Band minimum with Rashba spin–orbit coupling and a Zeeman term, in a hexagonal lattice with plane group p3m1

A spin-½ particle in the infinite plane has H = p² + 0.8 p₁σy − 0.8 p₂σx + 0.3 σz + V, where p₁ and p₂ are the components of −i∇ along ∇x and across it (on the side of ∇y), and

V = 0.5 C₁ + 0.3 C₂ + 0.2 C₃
C₁ = sin x − sin y − sin(x − y)
C₂ = cos(2x − y) + cos(x − 2y) + cos(x + y)
C₃ = cos 2x + cos 2y + cos(2x − 2y)

The coordinates are the phases bᵢ·r of the cell's reciprocal basis, so ∇² = ∂x² + ∂x∂y + ∂y², with energies in units of ħ²b₁²/2m. Reciprocal vectors G = (h, j) have integer entries, and |G|² = h² + hj + j². Bound its least energy E₁ over all Bloch vectors.

Bounds are rounded outwards (lower ones down, upper ones up), and squared distances are rounded up. Percentages come from the printed numbers.

Term by term V ≥ −(0.5×3 + 0.3×3 + 0.2×3) = −3, and subdividing the cell proves V ≥ v = −1.12. First bound E₀, the least energy of p² + V, whose eigenfunction is positive and so fully symmetric.

function | t = p² | mean square
f₁ = 1 | 0 | 1
f₂ = cos x + cos y + cos(x − y) | 1 | 3/2
f₃ = sin x − sin y − sin(x − y) | 1 | 3/2
f₄ = cos(2x − y) + cos(x − 2y) + cos(x + y) | 3 | 3/2
f₅ = cos 2x + cos 2y + cos(2x − 2y) | 4 | 3/2
f₆ = sin 2x − sin 2y − sin(2x − 2y) | 4 | 3/2
f₇ = sin(3x − 2y) − sin(3x − y) + sin(2x − 3y) − sin(2x + y) − sin(x − 3y) + sin(x + 2y) | 7 | 3
f₈ = sin 3x − sin 3y − sin(3x − 3y) | 9 | 3/2

C₁f₁ = f₃
C₂f₁ = f₄
C₃f₁ = f₅
Vf₁ = 0.5 f₃ + 0.3 f₄ + 0.2 f₅
C₁f₃ = (3/2) f₁ − f₂ + f₄ − (1/2) f₅
C₂f₃ = f₃ − f₆ − (1/2) f₇
C₃f₃ = −(1/2) f₃ + (1/2) f₇ + (1/2) f₈
Vf₃ = 0.75 f₁ − 0.5 f₂ + 0.2 f₃ + 0.5 f₄ − 0.25 f₅ − 0.3 f₆ − 0.05 f₇ + 0.1 f₈

Orthogonal to f₁ and f₃, p² + V ≥ t + v ≥ 1 − 1.12 = −0.12. So E = −0.465 is a lower bound if the Schur complement of p² + V − E on f₁ and f₃ is nonnegative. Each other function lowers that by at most the product of its couplings over t + v − E, which leaves [[a, b], [b, c]], with
a = 0.465 − 0.135/2.345 − 0.06/3.345 ≥ 0.3894
c = 2.4975 − 0.375/0.345 − 0.375/2.345 − 0.22875/3.345 − 0.0075/6.345 − 0.015/8.345 ≥ 1.1792
|b| = |0.75 − 0.225/2.345 + 0.075/3.345| ≤ 0.6765
As a > 0 and ac ≥ b², E₀ ≥ −0.465. From above, f₁ + u f₃ has energy (1.5 u + 1.8 u²)/(1 + 1.5 u²), and u = −0.34 gives E₀ ≤ −0.257. More functions give −0.3073 ≤ E₀ ≤ −0.3072.

Without V the least energy is min [p² − √(0.64 p² + 0.09)] = −0.300625, so E₁ ≥ −1.421. Multiplying the minimizing spinor plane wave by that eigenfunction gives E₁ ≤ E₀ − 0.300625 ≤ −0.607. Completing squares, H = (p₁ + 0.4σy)² + (p₂ − 0.4σx)² − 0.32 + 0.3σz + V. A gauge field, even a matrix one, can't bring the kinetic energy below that of the spinor's modulus, so this diamagnetic inequality gives E₁ ≥ E₀ − 0.32 − 0.3 ≥ −0.928. Or give a share s of p² to the spin terms and the rest to V, and add the two parts' least energies. These rows include the best of s = 0.1, 0.2, …, 0.9:

s | spin part ≥ | lattice part ≥ | E₁ ≥
0.3 | −0.576 | −0.381 | −0.957
0.5 | −0.391 | −0.450 | −0.841
0.7 | −0.328 | −0.545 | −0.873

V's symmetries, with the spin turned to match and time reversed for each reflection, leave 1/6 of the zone, a triangle with corners Γ = (0, 0), K′ = (2/3, −1/3) and K = (1/3, 1/3). Keep 74 spinor waves, and use H ≥ p² − 0.8 |p| − 1.42 on the rest, with |p| ≥ |G| − max |k|, in a Schur complement at energy 0.4, to get a lower matrix. Cut the domain into cells, and let μ be the lower matrix's least eigenvalue at k, which is at most the lowest band there. For any point c, μ − |k − c|² is concave in k, so its least value at the corners bounds the whole cell. With rounded entries, eight triangles give E₁ ≥ −0.731:

corners | μ there | c | squared distance to c | least difference
Γ, (1/6, −1/12), (1/6, 1/6) | −0.699, −0.701, −0.702 | (0.09, 0.08) | 0.022, 0.021, 0.021 | −0.723
(1/6, −1/12), (1/3, −1/6), (1/6, 1/6) | −0.701, −0.706, −0.702 | (0.25, −0.01) | 0.019, 0.019, 0.024 | −0.726
(1/6, 1/6), (1/3, −1/6), (1/3, 1/12) | −0.702, −0.706, −0.704 | (0.26, −0.01) | 0.024, 0.019, 0.021 | −0.726
(1/6, 1/6), (1/3, 1/12), K | −0.702, −0.704, −0.700 | (0.26, 0.24) | 0.021, 0.019, 0.021 | −0.723
(1/3, −1/6), (1/2, −1/4), (1/2, 0) | −0.706, −0.710, −0.706 | (0.43, −0.1) | 0.021, 0.017, 0.022 | −0.728
(1/3, −1/6), (1/2, 0), (1/3, 1/12) | −0.706, −0.706, −0.704 | (0.42, −0.08) | 0.023, 0.020, 0.021 | −0.729
(1/3, 1/12), (1/2, 0), K | −0.704, −0.706, −0.700 | (0.42, 0.15) | 0.018, 0.017, 0.026 | −0.726
(1/2, −1/4), K′, (1/2, 0) | −0.710, −0.712, −0.706 | (0.59, −0.18) | 0.020, 0.018, 0.025 | −0.731

Ritz's value at K′ gives E₁ ≤ −0.71154. The slack is the distance to the best upper bound, as a share of E₀ − E₁ ≈ 0.404. Now bisect the worst cell repeatedly, each half keeping its parent's bound if that is better. Here the corner values and distances aren't rounded.

method | E₁ ≥ | slack | time
diamagnetic | −0.928 | 54% | –
sharing, s = 0.5 | −0.841 | 32% | –
one triangle | −0.815 | 26% | 6 ms
eight triangles | −0.730 | 4.6% | 62 ms
30 triangles | −0.7146 | 0.76% | 0.2 s
120 triangles | −0.71186 | 0.079% | 1.1 s

So −0.71186 ≤ E₁ ≤ −0.71154. At Γ the band is at least −0.699, so the minimum isn't there. The spin terms gain between 1.34 and 1.35 times what they do without V. At other couplings:

spin–orbit terms times | E₀ − E₁ | without V | a near-best k
0.5 | [0.319, 0.320] | 0.300 | (0, 0)
1 | [0.404, 0.405] | 0.301 | (0.67, −0.33)
1.5 | [0.613, 0.614] | 0.423 | (0.67, −0.33)